Weighted clusters for the spin-1/2 ring-exchange model on the rectangular lattice, J = (1, 0.8), K = 0.3

Spins 1/2 sit on the infinite rectangular lattice (a square lattice of coupled chains). Its 2D cell has one site (A), and A(1,0) is A shifted by (1,0) cells. Each cell's two bonds form two symmetry classes:
class 1, J₁ = 1: A–A(1,0) (making chains)
class 2, J₂ = 0.8: A–A(0,1) (making chains)
H = Σ J Sᵢ·Sⱼ + K Σ R counts each bond once, with K = 0.3 and ħ = 1. Each cell has a term R on the ring A–A(0,1)–A(1,1)–A(1,0). It is the cyclic permutation of the four spins plus its inverse. Bound the ground-state energy per site, e.

Bounds are rounded outwards (lower ones down, upper ones up). Unless stated otherwise, gaps and percentages come from the printed numbers.

Let c₁, c₂ be the means of ⟨S·S⟩ over each class and r that of ⟨R⟩ over the rings. Then e = c₁ + 0.8 c₂ + 0.3 r. One bond has S·S = −3/4, 1/4 at total spin 0, 1, with levels −0.75, 0.25 in class 1; −0.6, 0.2 in class 2. R lies between −2 and 2. Term by term, e ≥ −0.75 − 2 × 0.6 = −1.9500.

Any state bounds e from above. These repeat a unit along the given cell vectors, perhaps with commuting or disjoint gates on top, so that interval arithmetic can evaluate them on the infinite lattice.
optimized unit | repeated by | e ≤
two unentangled spins | (1,1) (1,−1) | −0.45 + 10⁻⁶
one 16-site cluster | (4,0) (0,4) | −0.5675
one 16-site cluster joined by three 4-site gates | (4,0) (0,4) | −0.5992

For Anderson's cluster bound, spread one cell's total couplings, 1 for c₁, 0.8 for c₂ and 0.3 for r, over the matching terms in a cluster, to make an operator W. Averaged over its symmetry copies, ⟨W⟩ = e in the ground state, so e ≥ λ for its lowest eigenvalue λ. The weights can be tuned, and other terms added with weights that cancel over equivalent places, since neither changes that average. These are six of 39 clusters tried with tuned weights, each the best trade-off of bound and simplicity in its size range, except V, picked as a weaker contrast:
I, a class-1 bond with four of its six neighbours: A, A(1,0), A(0,1), A(0,−1), A(1,1), A(1,−1)
II, a square with four of its eight neighbours: A, A(1,0), A(1,1), A(0,1), A(−1,0), A(−1,1), A(0,−1), A(1,−1)
III, a class-2 bond with its six neighbours and three further sites: A, A(0,1), A(−1,0), A(−1,1), A(1,0), A(1,1), A(0,−1), A(0,2), A(−1,−1), A(−1,2), A(1,−1)
IV, a square with its eight neighbours and one further site: A, A(1,0), A(1,1), A(0,1), A(−1,0), A(−1,1), A(0,−1), A(1,−1), A(0,2), A(1,2), A(2,0), A(2,1), A(−1,−1)
V, A with its four neighbours and eight further sites: A, A(0,1), A(0,−1), A(1,0), A(−1,0), A(0,2), A(0,−2), A(0,3), A(0,−3), A(1,1), A(1,−1), A(−1,1), A(−1,−1)
VI, a square with its eight neighbours and four further sites: A, A(1,0), A(1,1), A(0,1), A(−1,0), A(2,0), A(−1,1), A(2,1), A(0,−1), A(1,−1), A(0,2), A(1,2), A(−1,−1), A(2,−1), A(−1,2), A(2,2)

The table has certified lower bounds on e, with the number of free weights in brackets. The gap is from a row's best bound to the best trial state's energy, relative to 0.6742, that state's depth below the infinite-temperature energy 0.075.
cluster | sites | bonds by class | equal weights | tuned weights | added pair terms | added four-site terms | gap | seconds
I | 6 | 3+4 | −0.9545 | −0.8911 (1) | none free | none free | 43% | 0.1
II | 8 | 5+5 | −0.8779 | −0.8132 (10) | −0.7703 (22) | −0.7333 (143) | 20% | 0.9
III | 11 | 7+8 | −0.7997 | −0.7366 (17) | −0.7260 (48) | not run | 19% | 2
IV | 13 | 9+9 | −0.7887 | −0.7194 (21) | −0.7092 (69) | not run | 16% | 10
V | 13 | 6+10 | −0.8746 | −0.7453 (4) | −0.7347 (15) | not run | 20% | 2
VI | 16 | 12+12 | −0.7658 | −0.6945 (9) | −0.6863 (24) | not run | 13% | 29
On VI, tuned weights close 43% of the gap from −0.7658 and added pair terms 4.9%. The 11 sites of III beat the 13 of V by 0.0087.

Number the sites of VI from 1 to 16. Each row's terms share its weight evenly.
for | terms | equal weight | mean in a ground state of that W | tuned weight
c₁ | 1–2, 3–4 | 1/6 | −0.290 | 0.411
c₁ | 1–5, 2–6, 3–8, 4–7 | 1/3 | −0.157 | 0.425
c₁ | 9–10, 11–12 | 1/6 | −0.252 | 0.077
c₁ | 9–13, 10–14, 11–15, 12–16 | 1/3 | −0.342 | 0.087
c₂ | 1–4, 2–3 | 2/15 | −0.157 | 0.348
c₂ | 1–9, 2–10, 3–12, 4–11 | 4/15 | −0.123 | 0.309
c₂ | 5–7, 6–8 | 2/15 | −0.242 | 0.082
c₂ | 5–13, 6–14, 7–15, 8–16 | 4/15 | −0.335 | 0.061
r | 1–4–3–2 | 1/30 | −0.239 | 0.069
r | 4–11–12–3, 9–1–2–10 | 1/15 | −0.904 | 0.076
r | 2–3–8–6, 5–7–4–1 | 1/15 | −0.824 | 0.081
r | 3–12–16–8, 7–15–11–4, 10–2–6–14, 13–5–1–9 | 2/15 | −1.582 | 0.074
Equal weights let r be −1.582 on 3–12–16–8 but −0.239 on the equivalent 1–4–3–2. Tuning gives these two terms the weights 0.019 and 0.069, and both means become −0.841 in a mixture of the tuned W's lowest states. For total Sᶻ = 0, 1, 2, 3, 4, W's lowest levels are −0.6944, −0.6914, −0.6848, −0.6610, −0.6390, and no other sector goes below the least of them. With these rounded weights, interval Cholesky factorization proves W ≥ −0.6945, so e ≥ −0.6945.

That optimum still tells apart operators that the lattice makes equivalent. Added terms equalize the sets (a), (b) and (c) in turn, each the best of up to four tried, using seven of the 15 further free weights.
set | added terms | mean just before its turn | weight
(a) | S·S on 1–8, 2–7, 3–5, 4–6 | −0.137 | 0.057
(a) | S·S on 1–14, 2–13, 3–15, 4–16 | −0.145 | −0.007
(a) | S·S on 5–10, 6–9, 7–12, 8–11 | −0.220 | −0.05
(b) | S·S on 1–16, 2–15, 3–13, 4–14 | 0.080 | −0.056
(b) | S·S on 5–12, 6–11, 7–10, 8–9 | 0.135 | 0.056
(c) | S·S on 1–3, 2–4 | 0.114 | 0.008
(c) | S·S on 1–7, 2–8, 3–6, 4–5 | 0.115 | 0.017
(c) | S·S on 1–10, 2–9, 3–11, 4–12 | 0.109 | −0.019
(c) | S·S on 1–13, 2–14, 3–16, 4–15 | 0.099 | −0.058
(c) | S·S on 5–9, 6–10, 7–11, 8–12 | 0.134 | 0.052
The twelve earlier weights are now 0.403, 0.426, 0.086, 0.085, 0.317, 0.334, 0.077, 0.072, 0.068, 0.081, 0.075, 0.076. With this rounding, W ≥ −0.6892, so e ≥ −0.6892, a gain of 0.0053. With unrounded weights, the three steps bring 41%, 42% and 17% of the gain. The table's −0.6863 comes from a separate certificate, with all 24 free weights tuned to seven decimals.

The best lower bound is the table's entry for VI with added pair terms, whose certificate isn't printed. So −0.6863 ≤ e ≤ −0.5992, which is 0.1492 to 0.2363 below the unentangled state's −0.45. Diagonalizing 18 sites with periods (3,3) (3,−3) gives an uncertified −0.6685.
uncertified mean | optimum of cluster VI | best trial state | difference × coefficient in e
c₁ | −0.2789 | −0.3063 | −0.0274
c₂ | −0.1835 | −0.2504 | −0.0535
r | −0.8687 | −0.3090 | 0.1679
The last column adds up to 0.0870, which differs from cluster VI's gap of 0.0871 owing to rounding.

Retuning cluster IV, without added terms, at other values of K gives these bounds, beside its uncertified means:
K | e ≥ | c₁ | c₂ | r
−0.3 | −0.8456 | −0.36 | −0.31 | 0.82
−0.1 | −0.7005 | −0.38 | −0.32 | 0.61
0.1 | −0.6233 | −0.38 | −0.31 | 0.06
0.5 | −0.9410 | −0.21 | −0.17 | −1.18
0.7 | −1.1824 | −0.19 | −0.16 | −1.23
1.1 | −1.6826 | −0.17 | −0.15 | −1.26
Used as a trial state at another K, the original ground state has energy e + (r)(K − 0.3), which can't be below that row's bound. Since e ≤ −0.5992, K = 1.1 gives r ≥ (−1.6826 + 0.5992)/0.8 ≥ −1.355 and K = 0.1 gives r ≤ (−0.6233 + 0.5992)/(−0.2) ≤ 0.121.